The Neumann gap of a polyomino of 20 squares

· A · · B · ·
· C D · E F G
· · H I J · K
· L M · N · ·
O P Q · · · ·
R · S T · · ·

With ∂ψ/∂n = 0 on the boundary of these 20 unit squares, the continuum −∇² has λ₁ = 0. Bound λ₂. Refine the bounds with high-order elements.

Bounds are rounded outwards (lower ones down, upper ones up). Widths come from the printed bounds.

Let m be the mean of ψ on a square. Over adjacent pairs, Σ(m − m′)² ≤ ∫|∇ψ|², and the variance within the squares is at most ∫|∇ψ|²/π². Adding the variances between and within them gives 1/λ₂ ≤ 1/a + 1/π², where a is the gap of the squares' graph Laplacian.

Dropping PQ leaves a tree. Join every pair of squares by its path. By Cauchy–Schwarz, 20/a is at most the largest total length of the paths through one link.

link | smaller side | sizes | each side's summed distances to it | total length
HI | BEFGIJKN | 8, 12 | 20, 30 | 8×12 + 12×20 + 8×30 = 576
HM | LMOPQRST | 8, 12 | 16, 34 | 8×12 + 12×16 + 8×34 = 560
IJ | BEFGJKN | 7, 13 | 13, 42 | 7×13 + 13×13 + 7×42 = 554
EJ | BEFGK | 5, 15 | 7, 56 | 5×15 + 15×7 + 5×56 = 460
LM | LOPR | 4, 16 | 6, 52 | 4×16 + 16×6 + 4×52 = 368
EF | FGK | 3, 17 | 3, 72 | 3×17 + 17×3 + 3×72 = 318
LP | OPR | 3, 17 | 3, 68 | 3×17 + 17×3 + 3×68 = 306
MQ | QST | 3, 17 | 3, 56 | 3×17 + 17×3 + 3×56 = 270
DH | ACD | 3, 17 | 3, 52 | 3×17 + 17×3 + 3×52 = 258
FG | GK | 2, 18 | 1, 89 | 2×18 + 18×1 + 2×89 = 232
OP | OR | 2, 18 | 1, 85 | 2×18 + 18×1 + 2×85 = 224
QS | ST | 2, 18 | 1, 73 | 2×18 + 18×1 + 2×73 = 200
CD | AC | 2, 18 | 1, 69 | 2×18 + 18×1 + 2×69 = 192
GK | K | 1, 19 | 0, 107 | 19 + 107 = 126
OR | R | 1, 19 | 0, 103 | 19 + 103 = 122
ST | T | 1, 19 | 0, 91 | 19 + 91 = 110
AC | A | 1, 19 | 0, 87 | 19 + 87 = 106
BE | B | 1, 19 | 0, 77 | 19 + 77 = 96
JN | N | 1, 19 | 0, 67 | 19 + 67 = 86

So a ≥ 5/144 and λ₂ ≥ 0.0346. The full Laplacian has the diagonal (1, 1, 2, 2, 3, 2, 2, 3, 2, 3, 1, 2, 3, 1, 2, 3, 3, 1, 2, 1). With 0.0563 taken off it, the pivots are 0.944, 0.944, 0.884, 0.813, 1.88, 1.41, 1.24, 1.71, 1.36, 1.36, 0.067, 1.94, 1.32, −0.835, 1.94, 1.79, 1.59, 0.200, 1.06, 0.00095. Only N's is negative, so a > 0.0563 and λ₂ ≥ 0.0559. From above, try a bilinear ψ with these corner values:

  ·  −3  −3   ·  17  17   ·   ·
  ·  −3  −2  −2  16  17  20  22
  ·  −3  −3  −1  10  15  21  22
  · −12  −8  −3   8  10  23  23
−15 −13 −12 −11  10   9   ·   ·
−15 −15 −14 −15 −16   ·   ·   ·
−16 −16 −15 −16 −16   ·   ·   ·

Summed from A to T, ∫|∇ψ|² = (4 + 4 + 4 + 10 + 166 + 132 + 16 + 156 + 750 + 156 + 16 + 84 + 286 + 12 + 16 + 30 + 58 + 6 + 12 + 4)/6 = 961/3, ∫ψ² = (274 + 10102 + 274 + 148 + 7648 + 12054 + 16264 + 582 + 816 + 4236 + 17830 + 4596 + 2740 + 3084 + 7576 + 6576 + 6112 + 8652 + 8106 + 8932)/36 = 63301/18 and ∫ψ = −7/4. Without its mean, ψ gives λ₂ ≤ 0.0911. On triangles of diameter h, Crouzeix–Raviart elements with Liu's correction, and conforming linear ones, give these lower and upper bounds:

h | edges | lower | upper | width/upper | time
1 | 140 | 0.0665 | 0.0918 | 28% | 10 ms
1/2 | 520 | 0.0723 | 0.0827 | 13% | 20 ms
1/4 | 2000 | 0.0751 | 0.0793 | 5.3% | 50 ms
1/8 | 7840 | 0.0762 | 0.0780 | 2.3% | 0.4 s (also bounding λ₃ to λ₆)

The finest mesh also proves λ₃ ≥ ρ = 0.187. For a normalized trial state u of energy Λ < ρ and a field σ with div σ = −Λu and σ·n = 0 on the walls, let η² = ∫|σ − ∇u|². Lehmann–Goerisch gives 1/λ₂ ≤ 1/Λ + ρη²/(Λ²(ρ − Λ)).

degree | triangles | η² | lower | upper Λ | width/upper | time
2 | 80 | 0.00332 | 0.0739 | 0.079372 | 6.9% | 20 ms
3 | 416, graded | 4.03×10⁻⁵ | 0.077032 | 0.0771012 | 0.090% | 70 ms
4 | 752, graded | 1.16×10⁻⁶ | 0.0770707 | 0.0770727 | 0.0026% | 0.2 s